Lowest level of a polyomino of 13 squares with free, hard and attractive walls

· · · A ·
· B C D E
F G H I ·
J K L M ·

In the union of these 13 unit squares, a particle has the energy ∫|∇ψ|² + ∮αψ², so that ∂ψ/∂n + αψ = 0 on the boundary. Here α = −1 along the bottom of JKLM and the bottom of E; α = ∞ (hard, ψ = 0) along the top of A and the top of E; and α = 0 (free, or Neumann) on every other wall. Bound the lowest eigenvalue λ, in the continuum, and decide its sign. Also bound s = ∫ψ² over the walls with α = −1, for the normalized ground state.

Bounds are rounded outwards (lower ones down, upper ones up). Gaps and the bounds on s come from the printed numbers.

Along a straight run of squares, the energy per unit probability is at least the lowest level of an interval with the same length and end coefficients.

direction | runs | length | α at the ends | level ≥
along x | A | 1 | 0, 0 | 0
along x | BCDE, FGHI, JKLM | 4 | 0, 0 | 0
along y | ADIM | 4 | −1, ∞ | −0.9987
along y | BGK, CHL | 3 | −1, 0 | −1.0097
along y | E | 1 | −1, ∞ | 0
along y | FJ | 2 | −1, 0 | −1.0665

No square's two runs are cheaper than F's, so slicing gives λ ≥ −1.0665.

From above, try a piecewise bilinear ψ with these corner values:

 ·  ·  ·  0  0  ·
 ·  2  2  1  0  0
 5  4  3  3  2  1
 8  8  7  7  7  ·
20 20 19 19 19  ·

Summed over A to M, ∫|∇ψ|² = (4 + 16 + 16 + 30 + 16 + 76 + 102 + 96 + 124 + 864 + 870 + 864 + 864)/6 = 657 and ∫ψ² = (4 + 280 + 190 + 96 + 28 + 1444 + 1140 + 948 + 874 + 7488 + 6996 + 6516 + 6516)/36 = 2710/3. The integral of ψ² is 4514/3 where α = −1. So λ ≤ −2543/2710 ≤ −0.9383.

Hersch's method gives each shared edge its own number p, and adds p∫ψ² over that edge to the energy on one side and −p∫ψ² on the other, which changes nothing in total. Each square then separates into intervals with these Robin coefficients at their ends (α at walls), and λ is at least the lowest square's level. The table gives each interval's two coefficients and its ground state, with rounded constants and coordinates measured within the square, and adds up the exact levels, each rounded down.

square | x ends: ground state | y ends: ground state | level ≥
A | (0, 0): 1 | (−1.318, ∞): sinh(1.01(1−y)) | −1.0169
B | (0, 0.105): cos(0.318x) | (−0.83, 0): cosh(1.06(1−y)) | 0.1014 − 1.1187 = −1.0173
C | (−0.105, 0.292): cos(0.384x + 0.27) | (−0.856, 0): cosh(1.08(1−y)) | 0.1470 − 1.1653 = −1.0183
D | (−0.292, 0.772): sin(0.468(1−x) + 0.54) | (−1.133, 1.318): sinh(1.11(1−y) + 1.2) | 0.2190 − 1.2377 = −1.0187
E | (−0.772, 0): cosh(1.01(1−x)) | (−1, ∞): (1−y) | −1.0177
F | (0, 0.175): cos(0.407x) | (−0.866, 0): cosh(1.09(1−y)) | 0.1652 − 1.1834 = −1.0182
G | (−0.175, 0.048): cosh(0.376(1−x) + 0.13) | (−0.919, 0.83): cosh(0.936(1−y) + 1.4) | −0.1414 − 0.8764 = −1.0178
H | (−0.048, 0.05): sinh(0.0200(1−x) + 0.42) | (−0.987, 0.856): cosh(1.01(1−y) + 1.3) | −0.0004 − 1.0176 = −1.0180
I | (−0.05, 0): cosh(0.225(1−x)) | (−1.003, 1.133): sinh(0.983(1−y) + 1.3) | −0.0509 − 0.9670 = −1.0179
J | (0, 0.025): cos(0.157x) | (−1, 0.866): cosh(1.02(1−y) + 1.2) | 0.0247 − 1.0437 = −1.0190
K | (−0.025, 0.033): cos(0.0846x + 0.29) | (−1, 0.919): cosh(1.01(1−y) + 1.5) | 0.0071 − 1.0260 = −1.0189
L | (−0.033, 0.019): cosh(0.121(1−x) + 0.16) | (−1, 0.987): cosh(1.00(1−y) + 2.4) | −0.0147 − 1.0041 = −1.0188
M | (−0.019, 0): cosh(0.138(1−x)) | (−1, 1.003): sinh(1.00(1−y) + 3.2) | −0.0192 − 0.9991 = −1.0183

Hence λ ≥ −1.0190, set by J. Subdividing tightens this. Each row below uses the optimal p on its grid for the lower bound, and Rayleigh–Ritz with piecewise biquadratic functions for the upper one. The best trial state's kinetic energy is 0.950. Graded parts grow as 1:3:5:… from both ends.

parts per side | numbers p | functions | lower | upper | gap/kinetic energy | time
1 | 17 | 65 | −1.0186 | −1.0152 | 0.36% | 6 ms
2 equal | 86 | 235 | −1.0178 | −1.0166 | 0.13% | 20 ms
4 graded | 380 | 887 | −1.01725 | −1.01684 | 0.043% | 30 ms
8 graded | 1592 | 3439 | −1.01705 | −1.01691 | 0.015% | 0.1 s
16 graded | 6512 | 13535 | −1.016981 | −1.016931 | 0.0053% | 0.6 s

The attraction pulls λ below zero, which the bilinear trial state is the first to prove.

If α = −1 is changed to β, the old ground state shows that the new level is at most −1.016931 + (β + 1)s.

β | lower | upper | hence
−1.5 | −2.2552 | −2.2551 | s ≤ 2.48
−1.1 | −1.2239 | −1.2237 | s ≤ 2.07
−0.9 | −0.83039 | −0.83028 | s ≥ 1.86
−0.5 | −0.27562 | −0.27530 | s ≥ 1.48

The best biquadratic trial state has s = 1.97, with 99.8% along the bottom of JKLM and 0.2% along the bottom of E.